Second-order bounds on the double occupancy of C5 in pyrimidinium

Pyrimidinium, C₄H₅N₂⁺, is the planar ring NH–CH–N–CH–CH–CH, numbered 1 to 6 in that order. The ring atoms lie on a circle in the yz plane, with z pointing from its centre to N1 and numbers increasing from +z towards +y, and outside bonds are radial. It has N1–C2 = 1.35, C2–N3 = 1.31, N3–C4 = 1.34, C4–C5 = 1.41, C5–C6 = 1.39, C6–N1 = 1.35, N–H = 1.01 and C–H = 1.09 Å. Ĥ is the Coulomb Hamiltonian of 6 π electrons (36 more are frozen) in 6 orbitals: π₁² π₂² π₃² of Hartree–Fock (RHF) in cc-pVDZ, and the 3 virtual π combinations closest to the STO-3G space. Its rounded integrals define a finite-basis problem, not the continuum one. Energies are in Eh, with totals counted from E(RHF) = −263.070 Eh. The Fock levels are π₁ −0.823 (46% on N1), π₂ −0.659 (41% on N3), π₃ −0.588 (43% on C5), π₄ −0.062 (39% on C4), π₅ −0.004 (32% on C2) and π₆ 0.200 (25% on C4). Percentages are uncertified weights of orbitals on atoms and, below, of vectors in excitations i → a of the RHF determinant (only the largest are listed).

ψ is the lowest of 175 ¹A′ states (in Cs), and A is the double occupancy of C5, n↑n↓ in its atomic π orbital. Operators are projected on these states. Atomic orbitals are the valence STO-3G functions, projected on the active orbitals and Löwdin-orthogonalized. Enclose ⟨A⟩ in ψ with a width quadratic in the error of the trial states φ: Ritz vectors in the Hartree–Fock determinant's Krylov spaces. A sharp floor under the second level may be used. Bounds are rounded outwards. Widths are taken from the printed bounds; other table entries, intermediate steps and diagnostics use unrounded values.

As exceptions, shares of the width and ratios quoted in the text come from the printed numbers. The bound s on the sine of φ's angle to ψ is rounded up.

On the ¹A′ states, verified factorizations give A₋ = 0 ≤ A ≤ A₊ = 1. The second ¹A′ level (54% π₃ → π₄), rounded down, is β = 0.180. A verified Cholesky factorization of Ĥ − β plus a rank-one term proves that only ψ lies below it (this step needs the whole matrix, and is not timed below). Let E and a be the means in φ, r = (Ĥ − E)φ, σ = ‖r‖ and f = (A − a)φ. By Temple and Eckart, the sine of φ's angle to ψ is at most s = σ/√(σ² + (β − E)²).

For x ⊥ φ, subtracting [Ĥ, |x⟩⟨φ| − |φ⟩⟨x|] from A leaves ⟨A⟩ unchanged since ψ is an eigenstate (the hypervirial theorem). In φ, the mean becomes a′ = a − 2⟨r, x⟩ and the spread ρ = ‖f − Kx‖, where K is Ĥ − E projected off φ. Splitting ψ along and across φ then puts ⟨A⟩ between a′ ∓ 2sρ + s²(A∓ − a′ ∓ 2σ‖x‖), and solving Kx ≈ f removes the term linear in s.

Krylov 6 has E = −0.0650 and σ = 0.008451, so s = 0.008451/√(0.008451² + 0.2450²) ≈ 0.0345. It has a = 0.17965, ‖f‖ = 0.3839 and ⟨r, f⟩ = 0.000202. On f, K has mean 0.63769 and root mean square 0.67170, so the best multiple is x = (0.63769/0.67170²) f = 1.41 f, with ρ = 0.3839×√(1 − (0.63769/0.67170)²) ≈ 0.121. With x minimizing ρ among m vectors f, Kf, …:
m | ms | ρ | ‖x‖ | a′ | 2sρ | lower | upper
0 | – | 0.384 | 0 | 0.17965 | 0.0265 | 0.152 | 0.208
1 | 0.6 | 0.121 | 0.543 | 0.17908 | 0.00832 | 0.170 | 0.189
2 | 2 | 0.0497 | 0.660 | 0.17893 | 0.00343 | 0.1752 | 0.1834
4 | 4 | 0.0155 | 0.703 | 0.17856 | 0.00107 | 0.1772 | 0.1807
8 | 6 | 0.00117 | 0.712 | 0.17834 | 8.08×10⁻⁵ | 0.1780 | 0.1795
16 | 8 | 1.01×10⁻⁵ | 0.712 | 0.17834 | 6.97×10⁻⁷ | 0.1781 | 0.1794

At m = 8 the bounds are 0.17834 − 8.08×10⁻⁵ − 0.00119×(0.178 + 0.012) and 0.17834 + 8.08×10⁻⁵ + 0.00119×(0.822 + 0.012). The two terms in ρ are then 11% of the width, against 95% at m = 0. The last x is 46% π₃ → π₅, 18% π₃ → π₆ and 5.3% π₃² → π₅², and its largest contributions to a′ − a are −0.00081 (π₂ → π₄), −0.00043 (π₃ → π₅) and 0.00041 (π₃² → π₅²).

Diagonalization gives 0.1783300, from which these errors are counted. Each row uses the first m within 15% of its best width (before clipping to A's range), and the last column divides its width by 0.0819, the distance from RHF's 0.2602 to the uncertified true 0.1783 (A₋ or A₊ marks a bound no better than that):
φ | dimension | σ | s | error of a | of the last a′ | width at m = 0 | m used | lower | upper | relative width
RHF | 1 | 0.231 | 0.789 | 0.082 | −0.0099 | 1.0 | 4 | A₋ | A₊ | 12
Krylov 2 | 2 | 0.0934 | 0.369 | 0.031 | −0.00098 | 0.62 | 8 | 0.13 | 0.31 | 2.2
Krylov 4 | 4 | 0.0281 | 0.115 | 0.0067 | −5.0×10⁻⁵ | 0.20 | 8 | 0.175 | 0.190 | 0.18
Krylov 6 | 6 | 0.00845 | 0.0345 | 0.0013 | 6.3×10⁻⁶ | 0.056 | 8 | 0.1780 | 0.1795 | 0.018
Krylov 8 | 8 | 0.00244 | 0.00995 | 9.4×10⁻⁵ | 1.1×10⁻⁶ | 0.017 | 16 | 0.17831 | 0.17842 | 0.0013
Krylov 12 | 12 | 0.000151 | 0.000617 | 2.5×10⁻⁵ | <10⁻⁸ | 0.00095 | 16 | 0.1783299 | 0.1783304 | 6.1×10⁻⁶

From Krylov 2 to Krylov 12, s falls 600-fold, the plain width 650-fold and the corrected one 360000-fold. The RHF value, 0.26017182, is first excluded by Krylov 4, and Krylov 12 proves that correlation in this space lowers ⟨A⟩ by 0.0818414 to 0.0818420.